Entropy of the lattice gas with at most two particles to a bond on the Shastry–Sutherland lattice

The infinite Shastry–Sutherland lattice has sites A, B, C and D in each cell (x,y). The bonds are A–B, A–B(−1,0), A–C, A–C(0,−1), A–D(−1,−1), B–C, B–D, B–D(0,−1), C–D, C–D(−1,0) and their translates, where a bare letter means cell 0. Each site holds n = 0 to 2 particles, and cᵢⱼ is 1 if nᵢ + nⱼ > 2 and otherwise 0. The Boltzmann weight has a factor (1 − cᵢⱼ) for each bond. Z sums these weights on a box of N sites with free boundaries. Bound p = lim (ln Z)/N, the entropy per site.

Bounds are rounded outwards (lower ones down, upper ones up). Gaps and percentages come from the printed numbers.

Give the states 0, 1, 2 independent probabilities (1/2, 1/2, 0) on every site, which breaks no exclusion. No state has an entropy above p, so p ≥ 0.6931.

Order the sites by y, then x, then letter, and write the weight as a product of one factor W per site, which depends on that site and on a few earlier ones, its shield. Summing over the last site turns its W into a number R(shield), and so on backwards, so each site multiplies Z by between min R and max R. Moving a positive factor from some sites in one W to their translates in another leaves p unchanged, and can make R more even. Each site is numbered 0, and its shield 1, 2, … is the first k of its list, but always includes those before the semicolon, with which it interacts.
A: B(−1,0), C(0,−1), D(−1,−1); D(−1,0), D(0,−1), C(1,−1), D(1,−1), C(2,−1)
B: A, D(0,−1); D(−1,0), C(1,−1), D(1,−1), C(2,−1), D(2,−1), D(−2,0)
C: B, A, D(−1,0); D(1,−1), D(−2,0), C(1,−1), D(0,−1), C(−1,0)
D: C, B; D(1,−1), D(−1,0), C(1,−1), D(0,−1), C(2,−1), D(2,−1)
States that break an exclusion within the shield cannot occur, and are left out.

With nothing moved, only the sites that interact with site 0 matter.
A: With the exclusion already obeyed on 1–3 and 2–3, W = (1 − c₀₁)(1 − c₀₂)(1 − c₀₃), so R(000) = 3, R(002) = R(020) = R(120) = R(200) = R(210) = R(220) = 1, and otherwise R = 2.
B: W = (1 − c₀₁)(1 − c₀₂), so R(00) = 3, R(01) = R(10) = R(11) = 2, and otherwise R = 1.
C: With the exclusion already obeyed on 1–2, W = (1 − c₀₁)(1 − c₀₂)(1 − c₀₃), so R(000) = 3, R(001) = R(010) = R(011) = R(100) = R(101) = R(110) = R(111) = 2, and otherwise R = 1.
D: With the exclusion already obeyed on 1–2, W = (1 − c₀₁)(1 − c₀₂), so R(00) = 3, R(01) = R(10) = R(11) = 2, R(02) = R(20) = 1.
Hence 1 × 1 × 1 × 1 ≤ e^(4p) ≤ 3 × 3 × 3 × 3, and 0.000 ≤ p ≤ 1.099.

At k = 2, move factors from 2 of C to 0 of A; 1 of A to 0 of B; 2 of A to 0 of C; 3 of A to 0 of D; 1 of C to 0 of B; 3 of C to 0 of D; 2 of D to 0 of B and 1 of D to 0 of C.
A: With the exclusion already obeyed on 1–3 and 2–3, W = (1 − c₀₁)(1 − c₀₂)(1 − c₀₃) · (3/4)^n₀ · (9/8)^(n₁² + n₂² + n₃²), so R(000) = 2.313, R(001) = R(010) = R(100) = 1.969, R(002) = R(020) = R(200) = 1.602, R(011) = R(101) = R(110) = 2.215, R(111) = 2.492, R(120) = R(210) = 1.802, R(220) = 2.566.
B: W = (1 − c₀₁)(1 − c₀₂) · (8/9)^(n₀²) · (6/7)^(n₀²) · (5/6)^(n₀²), so R(00) = 1 + 0.6349 + 0.1625 ≈ 1.797, R(01) = R(10) = R(11) = 1 + 0.635 = 1.635, and otherwise R = 1.000.
C: With the exclusion already obeyed on 1–2, W = (1 − c₀₁)(1 − c₀₂)(1 − c₀₃) · (4/3)^n₂ · (8/9)^(n₀²) · (7/6)^(n₁² + n₃²) · (5/6)^(n₀²), so R(000) = 2.042, R(001) = R(100) = 2.031, R(002) = R(200) = 1.853, R(010) = 2.321, R(011) = R(110) = 2.708, R(012) = 2.470, R(020) = 1.778, R(021) = 2.074, R(022) = 3.294, R(101) = 2.369, R(102) = R(201) = 2.161, R(111) = 3.159, R(112) = 2.882, R(202) = 3.432.
D: With the exclusion already obeyed on 1–2, W = (1 − c₀₁)(1 − c₀₂) · (8/9)^(n₀²) · (6/7)^(n₀²) · (6/5)^(n₁² + n₂²), so R(00) = 1 + 0.762 + 0.337 = 2.099, R(01) = R(10) = 1.200 + 0.914 = 2.114, R(02) = R(20) = 2.074, R(11) = 1.440 + 1.097 = 2.537.
Hence, rounding outwards, 1.601 × 1.000 × 1.777 × 2.073 ≤ e^(4p) ≤ 2.566 × 1.798 × 3.433 × 2.538, and 0.443 ≤ p ≤ 0.924.

Next, arbitrary moved factors are optimized for each side separately, the lower one by a local search. The upper bound is then the Markov entropy decomposition, which replaces the entropy per site by that of a site given its shield. Gaps are relative to Δ ≈ 0.710, the midpoint of the best bounds.
k | shield states | p ≥ | p ≤ | gap/Δ | time
2 | 47 | 0.697 | 0.738 | 5.8% | 0.3 s
3 | 77 | 0.701 | 0.730 | 4.1% | 0.4 s
4 | 181 | 0.705 | 0.719 | 2.0% | 0.4 s
5 | 442 | 0.7096 | 0.7112 | 0.23% | 0.8 s
6 | 917 | 0.70989 | 0.71078 | 0.13% | 2 s
7 | 1,966 | 0.71008 | 0.71043 | 0.049% | 10 s
8 | 4,456 | 0.710162 | 0.710253 | 0.013% | 32 s

The Bethe approximation, 0.71077, lies 0.073% of Δ above the best upper bound. At k = 5, the upper bound is 1.099 with nothing moved, 0.7615 with one-site factors, 0.7186 with pairs, 0.7113 with triples and 0.7112 with four-site factors, as with all factors.

The local distribution that attains the k = 8 upper bound has, uncertified, ⟨nᵢ⟩ = 0.484, against 0.500 in the product state. With an added weight w^(nᵢ) for each site, the bounds on p are these.
w | product state ≥ | k = 5 ≥ | k = 5 ≤
4/5 | 0.587 | 0.6039 | 0.6087
7/8 | 0.628 | 0.6430 | 0.6485
10/11 | 0.646 | 0.6604 | 0.6660
1 | 0.693 | 0.7096 | 0.7112
11/10 | 0.741 | 0.7527 | 0.7585
8/7 | 0.761 | 0.7723 | 0.7781
5/4 | 0.810 | 0.8193 | 0.8254